Density-matrix bounds for KOH as the orbital space grows

The model geometry is linear, with these bond lengths in Å: K–O 2.18; O–H 0.96. H(M) is the Coulomb Hamiltonian of 6 electrons in the 3 highest filled orbitals of restricted Hartree–Fock/def2-SVP and the first M − 3 of their MP2 natural virtual orbitals, with 11 inner orbitals (7 a₁, 2 b₁, 2 b₂) kept full. This finite model is defined by its integrals in double precision, and its lower bounds say nothing about the continuum.

Orbitals (C2v labels; main atomic weights; outer means beyond the valence shells):
1 (a₁): σ(O–H); O 2p 70%, H 1s 18%
2 (b₁), 3 (b₂): O 2pπ
4 (b₁), 5 (b₂): outer O pπ
6 (a₁): σ*(O–H); H 1s 37%, O 2p 21%, non-valence 32%
7 (a₁): outer σ
8 (b₁), 9 (b₂): outer O dπ
10 (a₁), 11 (a₂): outer O dδ
12 (a₁): partly outer O sσ
13 (b₁), 14 (b₂): outer π

E(M) is its lowest singlet eigenvalue, in millihartree (mEh) from the Hartree–Fock determinant Φ, at −674.4586 hartree. How tight are the lower bounds at M = 6, 7, 9, 11, 12 and 14, and does a bound for one space hold in the next?

Energy bounds are rounded outwards (lower ones down, upper ones up), and the tabulated MP2, CCSD and CCSD(T) energies towards E. The gaps and percentages that follow come from the printed numbers.

⟨H⟩ is linear in the one- and two-electron density matrices (the moments), so its minimum under conditions that every state obeys is a lower bound, here certified in interval arithmetic. The minimizing moments are called the optimum. With annihilators a, occupations n = a†a and their total N, ⟨B†B⟩ ≥ 0 for any linear combination B of monomials aa (D), a†a† (Q) or a†a (G). For aaa (T1) or a†aa (T2), the three-electron terms cancel in ⟨B†B + BB†⟩ ≥ 0. The moments are spin-invariant, and obey the sum rules ⟨X(N − 6)⟩ = ⟨XS_z⟩ = 0 for X = 1 or a†a.

The MP2 occupations of orbitals 4 to 14 are 0.021, 0.021, 0.021, 0.0052, 0.0035, 0.0035, 0.0029, 0.0029, 0.0016, 0.00068, 0.00068. Full CI gives the trial states Ψ, which are numerically exact.
M | determinants | totally symmetric singlet functions | distinct moments | E ≤
6 | C(6,3)² = 400 | 55 | 120 | −85.888
7 | C(7,3)² = 1,225 | 142 | 209 | −92.093
9 | C(9,3)² = 7,056 | 678 | 504 | −112.333
11 | C(11,3)² = 27,225 | 2,345 | 1,039 | −138.39
12 | C(12,3)² = 48,400 | 4,044 | 1,464 | −141.40
14 | C(14,3)² = 132,496 | 10,536 | 2,617 | −143.96

Lower bounds, each with its gap over the correlation energy −E(M) and its seconds (– was not run):
M | DQ | DQG | DQG+T1 | DQG+T1+T2
6 | −529 (516%, 0.02) | −87.628 (2.0%, 0.05) | −87.145 (1.5%, 0.06) | −86.107 (0.25%, 0.2)
7 | −540 (486%, 0.03) | −95.37 (3.6%, 0.06) | −94.016 (2.1%, 0.1) | −92.316 (0.24%, 0.5)
9 | −637 (467%, 0.08) | −119.95 (6.8%, 0.2) | −117.76 (4.8%, 0.4) | −112.604 (0.24%, 3.3)
11 | −751 (443%, 0.4) | −147.63 (6.7%, 0.7) | −146.08 (5.6%, 1.9) | –
12 | −758 (436%, 0.9) | −151.44 (7.1%, 1.6) | −150.18 (6.2%, 3.9) | –
14 | −789 (448%, 4.9) | −154.43 (7.3%, 7.5) | – | –

At M = 6 (moments are uncertified), the DQG optimum violates T1, for example on orbitals 1 [σ(O–H)], 2 [O 2pπ], 4 [outer O pπ] and 6 [σ*(O–H)]. Take B₁ = a₆↑a₄↑a₁↓ and B₂ = a₄↓a₄↑a₂↑ (braces are anticommutators).
rounded mean of | Ψ | DQG
{B₁†, B₁} = n₁↓n₄↑n₆↑ + (1−n₁↓)(1−n₄↑)(1−n₆↑) = 1 − n₁↓ − n₄↑ − n₆↑ + n₁↓n₄↑ + n₁↓n₆↑ + n₄↑n₆↑ | 0.0047 | 0.0047
{B₂†, B₂} = n₂↑n₄↑n₄↓ + (1−n₂↑)(1−n₄↑)(1−n₄↓) | 0.0003 | 0.0000
{B₁†, B₂} = [n₄↑ + (1−n₄↑)]a†₁↓a†₆↑a₄↓a₂↑ = a†₁↓a†₆↑a₄↓a₂↑ | 0.0006 | 0.0019
In the last column B₂ has a mean square of about zero, which by Cauchy–Schwarz leaves no room for such a cross term. For B = B₁ − 2B₂, ⟨B†B + BB†⟩ = 0.0047 + 4×0.0000 − 4×0.0019 = −0.0029, against 0.0035 in Ψ. Alone, this 2×2 block gives E ≥ −87.583, closing 2.6% of the gap.

At M = 6, the DQG optimum violates T2, for example on orbitals 1 [σ(O–H)], 2 [O 2pπ], 4 [outer O pπ] and 6 [σ*(O–H)]. Take B₁ = a†₆↓a₆↑a₂↓ and B₂ = a†₄↑a₆↑a₁↑.
rounded mean of | Ψ | DQG
{B₁†, B₁} = n₂↓n₆↑(1−n₆↓) + (1−n₂↓)(1−n₆↑)n₆↓ = n₆↓ + n₂↓n₆↑ − n₂↓n₆↓ − n₆↑n₆↓ | 0.0050 | 0.0045
{B₂†, B₂} = n₁↑(1−n₄↑)n₆↑ + (1−n₁↑)n₄↑(1−n₆↑) | 0.0006 | 0.0000
{B₁†, B₂} = −[n₆↑ + (1−n₆↑)]a†₂↓a†₄↑a₆↓a₁↑ = −a†₂↓a†₄↑a₆↓a₁↑ | −0.0006 | −0.0019
In the last column B₂ has a mean square of about zero, which by Cauchy–Schwarz leaves no room for such a cross term. For B = B₁ + 2B₂, ⟨B†B + BB†⟩ = 0.0045 + 4×0.0000 − 4×0.0019 = −0.0031, against 0.0050 in Ψ. Alone, this 2×2 block gives E ≥ −87.583, closing 2.6% of the gap.

At M = 7, the DQG optimum violates T1, for example on orbitals 1 [σ(O–H)], 6 [σ*(O–H)] and 7 [outer σ]. Take B₁ = a₇↓a₇↑a₁↑ and B₂ = a₆↓a₆↑a₁↑.
rounded mean of | Ψ | DQG
{B₁†, B₁} = n₁↑n₇↑n₇↓ + (1−n₁↑)(1−n₇↑)(1−n₇↓) = 1 − n₁↑ − n₇↑ − n₇↓ + n₁↑n₇↑ + n₁↑n₇↓ + n₇↑n₇↓ | 0.0112 | 0.0107
{B₂†, B₂} = n₁↑n₆↑n₆↓ + (1−n₁↑)(1−n₆↑)(1−n₆↓) | 0.0016 | −0.0002
{B₁†, B₂} = [n₁↑ + (1−n₁↑)]a†₇↑a†₇↓a₆↓a₆↑ = a†₇↑a†₇↓a₆↓a₆↑ | 0.0025 | 0.0026
The last column's −0.0002 for B₂ is already impossible, and the cross term makes it worse. For B = B₁ − 3B₂, ⟨B†B + BB†⟩ = 0.0107 − 9×0.0002 − 6×0.0026 = −0.0067, against 0.0106 in Ψ. Alone, this 2×2 block gives E ≥ −95.18, closing 5.8% of the gap.

At M = 7, the DQG optimum violates T2, for example on orbitals 1 [σ(O–H)] and 6 [σ*(O–H)]. For B = a†₁↓a₆↑a₁↑, {B†, B} = n₁↑(1−n₁↓)n₆↑ + (1−n₁↑)n₁↓(1−n₆↑) = n₁↓ − n₁↑n₁↓ + n₁↑n₆↑ − n₁↓n₆↑ has the mean 0.0006 in Ψ, but −0.0006 in that optimum. Alone, this inequality gives E ≥ −95.22, closing 4.6% of the gap.

The best bounds enclose the fall in E at each step. The last two columns name the first trial state that lies below the smaller space's lower bound.
step | at least | at most | undercuts DQG | undercuts DQ
6 → 7 | −86.107 − (−92.093) = 5.986 | −85.888 − (−92.316) = 6.428 | M = 7 | none here
7 → 9 | −92.316 − (−112.333) = 20.017 | −92.093 − (−112.604) = 20.511 | M = 9 | none here
9 → 11 | −112.604 − (−138.39) = 25.786 | −112.333 − (−146.08) = 33.747 | M = 11 | none here
11 → 12 | −146.08 − (−141.40) = −4.68, but 0 since the spaces are nested | −138.39 − (−150.18) = 11.79 | none here | none here
12 → 14 | −150.18 − (−143.96) = −6.22, but 0 since the spaces are nested | −141.40 − (−154.43) = 13.03 | none here | none here
So a bound does not carry over: the best one for M = 6, 7 or 9 is provably false in the next space.

Floating-point approximations, and the side of E(M) on which the bounds put them:
M | MP2 | CCSD | CCSD(T)
6 | −84.58 above | −85.40 above | −85.47 above
7 | −90.0 above | −91.56 above | −91.66 above
9 | −109.6 above | −111.65 above | −111.88 above
11 | −135.3 above | −137.44 above | −137.92 above
12 | −138.1 above | −140.21 above | −140.89 above
14 | −139.7 above | −142.10 above | −143.45 above
With all 29 virtual orbitals, MP2 gives −145.6.